Bazley against Temple for masses 1/2, 1 and 5 and charges −2, −1 and 10

In the 3D continuum (ħ = 1), three particles with masses 1/2, 1 and 5 and charges −2, −1 and 10 have
H = p₁² + p₂²/2 + p₃²/10 + 2/r₁₂ − 20/r₁₃ − 10/r₂₃.
E is the bottom of the spectrum at zero total momentum.

Final and intermediate bounds are rounded outwards (lower ones down, upper ones up), with the masses around a fixed centre rounded up. Gaps come from the printed bounds.

1. Bazley's projection. Dropping p₃²/10 leaves the masses 1/2 and 1 around a fixed centre. Without 2/r₁₂ the ground state is exp(−10r₁₃ − 10r₂₃), at −100 − 50 = −150, and the next level is 75/2 higher. That alone gives E ≥ −150. The bare ground state has ⟨r₁₂⟩ = 35/(16·10) = 7/32, so by Cauchy–Schwarz 2/r₁₂ is at least 2/(7/32) times its projector. That lifts this one state and leaves the next level where it is.
E ≥ −150 + min(2/(7/32), 75/2) = −986/7 ≥ −140.86. It also shows that H's second level is at least −112.5.

2. Unscreened exponents. For ψ = exp(−9.09r₁₃ − 8.33r₂₃),
Hψ/ψ = −132.52425 − 0.002/r₁₃ − 0.004/r₂₃ + 2/r₁₂ − 15.14394·cos θ, with θ the angle at 3.
1/r₁₃ has mean and standard deviation 9.09, and 1/r₂₃ has 8.33; cos θ has mean 0 and variance 1/3. These are independent. Particle 2's cloud has the potential 1/r − (8.33 + 1/r)e^(−16.66r), and ⟨1/r₁₂²⟩ = ∫k dk/((1 + k²/330.5124)(1 + k²/277.5556))².
⟨1/r₁₂⟩ = 9.09·8.33·(9.09² + 3·9.09·8.33 + 8.33²)/17.42³ ≈ 5.43132
⟨1/r₁₂²⟩ = 2·75.7197²·152.017/13.2392² − 8·75.7197⁴·ln(9.09/8.33)/13.2392³ ≈ 50.3645, so Var(1/r₁₂) ≈ 20.865
⟨1/(r₁₂r₁₃)⟩ = 9.09²·8.33·25.75/17.42² ≈ 58.4055, so their covariance is about 9.0348
⟨1/(r₁₂r₂₃)⟩ = 8.33²·9.09·26.51/17.42² ≈ 55.1020, so their covariance is about 9.8591
⟨cos θ/r₁₂⟩ = 75.7197²/17.42³ ≈ 1.0846
H's mean is −132.52425 − 0.002·9.09 − 0.004·8.33 + 2·5.43132, between −121.72 and −121.71, so E ≤ −121.71. Its variance, about (0.002·9.09)² + (0.004·8.33)² + 15.14394²/3 + 4·20.865 − 0.008·9.0348 − 0.016·9.8591 − 60.57576·1.0846, is at most 93.98.
Temple's inequality, mean − variance/(second level − mean), gives E ≥ −121.72 − 93.98/(121.71 − 112.5) ≥ −131.93.

3. Screened exponents. For ψ = exp(−8.9r₁₃ − 7.7r₂₃),
Hψ/ψ = −122.705 − 0.42/r₁₃ − 0.76/r₂₃ + 2/r₁₂ − 13.706·cos θ.
1/r₁₃ has mean and standard deviation 8.9, and 1/r₂₃ has 7.7.
⟨1/r₁₂⟩ = 8.9·7.7·(8.9² + 3·8.9·7.7 + 7.7²)/16.6³ ≈ 5.15500
⟨1/r₁₂²⟩ = 2·68.53²·138.5/19.92² − 8·68.53⁴·ln(8.9/7.7)/19.92³ ≈ 45.4004, so Var(1/r₁₂) ≈ 18.826
⟨1/(r₁₂r₁₃)⟩ = 8.9²·7.7·24.3/16.6² ≈ 53.7850, so their covariance is about 7.9055
⟨1/(r₁₂r₂₃)⟩ = 7.7²·8.9·25.5/16.6² ≈ 48.8310, so their covariance is about 9.1375
⟨cos θ/r₁₂⟩ = 68.53²/16.6³ ≈ 1.0267
H's mean is −122.705 − 0.42·8.9 − 0.76·7.7 + 2·5.15500, between −121.99 and −121.98, so E ≤ −121.98. Its variance, about (0.42·8.9)² + (0.76·7.7)² + 13.706²/3 + 4·18.826 − 1.68·7.9055 − 3.04·9.1375 − 54.824·1.0267, is at most 88.80.
Temple's inequality gives E ≥ −121.99 − 88.80/(121.98 − 112.5) ≥ −131.36.

4. Retuned exponents, aimed at Temple's bound. For ψ = exp(−8.98r₁₃ − 8r₂₃),
Hψ/ψ = −127.10444 − 0.244/r₁₃ − 0.4/r₂₃ + 2/r₁₂ − 14.368·cos θ.
1/r₁₃ has mean and standard deviation 8.98, and 1/r₂₃ has 8.
⟨1/r₁₂⟩ = 8.98·8·(8.98² + 3·8.98·8 + 8²)/16.98³ ≈ 5.2850515
⟨1/r₁₂²⟩ = 2·71.84²·144.6404/16.6404² − 8·71.84⁴·ln(8.98/8)/16.6404³ ≈ 47.701984, so Var(1/r₁₂) ≈ 19.7702
⟨1/(r₁₂r₁₃)⟩ = 8.98²·8·24.98/16.98² ≈ 55.893296, so their covariance is about 8.43353
⟨1/(r₁₂r₂₃)⟩ = 8²·8.98·25.96/16.98² ≈ 51.747054, so their covariance is about 9.46664
⟨cos θ/r₁₂⟩ = 71.84²/16.98³ ≈ 1.05419
H's mean is −127.10444 − 0.244·8.98 − 0.4·8 + 2·5.2850515, between −121.93 and −121.92, so E ≤ −121.92. Its variance, about (0.244·8.98)² + (0.4·8)² + 14.368²/3 + 4·19.7702 − 0.976·8.43353 − 1.6·9.46664 − 57.472·1.05419, is at most 78.98.
Temple's inequality gives E ≥ −121.93 − 78.98/(121.92 − 112.5) ≥ −130.32.

Result: −130.32 ≤ E ≤ −121.98. Relative to the trial state's total binding, 121.98, the gaps are 23.0% (no repulsion), 15.5% (Bazley), 8.2% (Temple, unscreened exponents), 7.7% (Temple, screened exponents) and 6.8% (Temple, retuned exponents). A large basis gives −122.20 (uncertified), 8.12 above the lower bound and 0.22 below the upper. By Eckart's inequality, the ground state's weight in exp(−8.9r₁₃ − 7.7r₂₃) is at least (121.98 − 112.5)/(130.32 − 112.5) ≥ 0.53.

Second case. Three particles with masses 1/2, 1 and 5 and charges −3/2, −1 and 10 have
H = p₁² + p₂²/2 + p₃²/10 + 3/(2r₁₂) − 15/r₁₃ − 10/r₂₃.

1. Bazley's projection. Since p₃² = (p₁ + p₂)² = −p₁²/3 + p₂²/4 + (3/4)((4/3)p₁ + p₂)², the kinetic energy is at least that of masses 0.518 and 0.953 around a fixed centre. Without 3/(2r₁₂) the ground state is exp(−7.77r₁₃ − 9.53r₂₃), at −58.275 − 47.65 = −105.925, and the next level is 35.7375 higher. That alone gives E ≥ −105.925. The bare ground state has ⟨r₁₂⟩ = 3/15.54 + 3/19.06 − (3·7.77² + 7·7.77·9.53 + 3·9.53²)/(2·17.3³) ≤ 0.2566, so by Cauchy–Schwarz 3/(2r₁₂) is at least (3/2)/0.2566 times its projector.
E ≥ −105.925 + min((3/2)/0.2566, 35.7375) ≥ −100.080. It also shows that H's second level is at least −70.188.

2. Unscreened exponents. For ψ = exp(−6.82r₁₃ − 8.33r₂₃),
Hψ/ψ = −92.79698 + 0.004/r₁₃ − 0.004/r₂₃ + 3/(2r₁₂) − 11.36212·cos θ, with θ the angle at 3.
1/r₁₃ has mean and standard deviation 6.82, and 1/r₂₃ has 8.33; cos θ has mean 0 and variance 1/3. These are independent. Particle 2's cloud has the potential 1/r − (8.33 + 1/r)e^(−16.66r), and ⟨1/r₁₂²⟩ = ∫k dk/((1 + k²/186.0496)(1 + k²/277.5556))².
⟨1/r₁₂⟩ = 6.82·8.33·(6.82² + 3·6.82·8.33 + 8.33²)/15.15³ ≈ 4.67803
⟨1/r₁₂²⟩ = 2·56.8106²·115.9013/22.8765² − 8·56.8106⁴·ln(8.33/6.82)/22.8765³ ≈ 37.4229, so Var(1/r₁₂) ≈ 15.539
⟨1/(r₁₂r₁₃)⟩ = 6.82²·8.33·23.48/15.15² ≈ 39.6357, so their covariance is about 7.7315
⟨1/(r₁₂r₂₃)⟩ = 8.33²·6.82·21.97/15.15² ≈ 45.2980, so their covariance is about 6.3300
⟨cos θ/r₁₂⟩ = 56.8106²/15.15³ ≈ 0.92816
H's mean is −92.79698 + 0.004·6.82 − 0.004·8.33 + (3/2)·4.67803, between −85.786 and −85.785, so E ≤ −85.785. Its variance, about (0.004·6.82)² + (0.004·8.33)² + 11.36212²/3 + (9/4)·15.539 + 0.012·7.7315 − 0.012·6.3300 − 34.08636·0.92816, is at most 46.38.
Temple's inequality, mean − variance/(second level − mean), gives E ≥ −85.786 − 46.38/(85.785 − 70.188) ≥ −88.760.

3. Screened exponents. For ψ = exp(−6.6r₁₃ − 8r₂₃),
Hψ/ψ = −86.316 − 0.48/r₁₃ − 0.4/r₂₃ + 3/(2r₁₂) − 10.56·cos θ.
1/r₁₃ has mean and standard deviation 6.6, and 1/r₂₃ has 8.
⟨1/r₁₂⟩ = 6.6·8·(6.6² + 3·6.6·8 + 8²)/14.6³ ≈ 4.51223
⟨1/r₁₂²⟩ = 2·52.8²·107.56/20.44² − 8·52.8⁴·ln(8/6.6)/20.44³ ≈ 34.8121, so Var(1/r₁₂) ≈ 14.452
⟨1/(r₁₂r₁₃)⟩ = 6.6²·8·22.6/14.6² ≈ 36.9471, so their covariance is about 7.1664
⟨1/(r₁₂r₂₃)⟩ = 8²·6.6·21.2/14.6² ≈ 42.0101, so their covariance is about 5.9123
⟨cos θ/r₁₂⟩ = 52.8²/14.6³ ≈ 0.89580
H's mean is −86.316 − 0.48·6.6 − 0.4·8 + (3/2)·4.51223, between −85.916 and −85.915, so E ≤ −85.915. Its variance, about (0.48·6.6)² + (0.4·8)² + 10.56²/3 + (9/4)·14.452 − 1.44·7.1664 − 1.2·5.9123 − 31.68·0.89580, is at most 44.18.
Temple's inequality gives E ≥ −85.916 − 44.18/(85.915 − 70.188) ≥ −88.726.

4. Retuned exponents, aimed at Temple's bound. For ψ = exp(−6.7r₁₃ − 8.2r₂₃),
Hψ/ψ = −89.723 − 0.26/r₁₃ − 0.16/r₂₃ + 3/(2r₁₂) − 10.988·cos θ.
1/r₁₃ has mean and standard deviation 6.7, and 1/r₂₃ has 8.2.
⟨1/r₁₂⟩ = 6.7·8.2·(6.7² + 3·6.7·8.2 + 8.2²)/14.9³ ≈ 4.59972
⟨1/r₁₂²⟩ = 2·54.94²·112.13/22.35² − 8·54.94⁴·ln(8.2/6.7)/22.35³ ≈ 36.1819, so Var(1/r₁₂) ≈ 15.024
⟨1/(r₁₂r₁₃)⟩ = 6.7²·8.2·23.1/14.9² ≈ 38.3004, so their covariance is about 7.4823
⟨1/(r₁₂r₂₃)⟩ = 8.2²·6.7·21.6/14.9² ≈ 43.8312, so their covariance is about 6.1135
⟨cos θ/r₁₂⟩ = 54.94²/14.9³ ≈ 0.91247
H's mean is −89.723 − 0.26·6.7 − 0.16·8.2 + (3/2)·4.59972, between −85.878 and −85.877, so E ≤ −85.877. Its variance, about (0.26·6.7)² + (0.16·8.2)² + 10.988²/3 + (9/4)·15.024 − 0.78·7.4823 − 0.48·6.1135 − 32.964·0.91247, is at most 39.96.
Temple's inequality gives E ≥ −85.878 − 39.96/(85.877 − 70.188) ≥ −88.426.

Result: −88.426 ≤ E ≤ −85.915. Relative to the trial state's total binding, 85.915, the gaps are 23.3% (no repulsion), 16.5% (Bazley), 3.3% (Temple, unscreened exponents), 3.3% (Temple, screened exponents) and 2.9% (Temple, retuned exponents). A large basis gives −86.086 (uncertified). By Eckart's inequality, the ground state's weight in exp(−6.6r₁₃ − 8r₂₃) is at least (85.915 − 70.188)/(88.426 − 70.188) ≥ 0.86.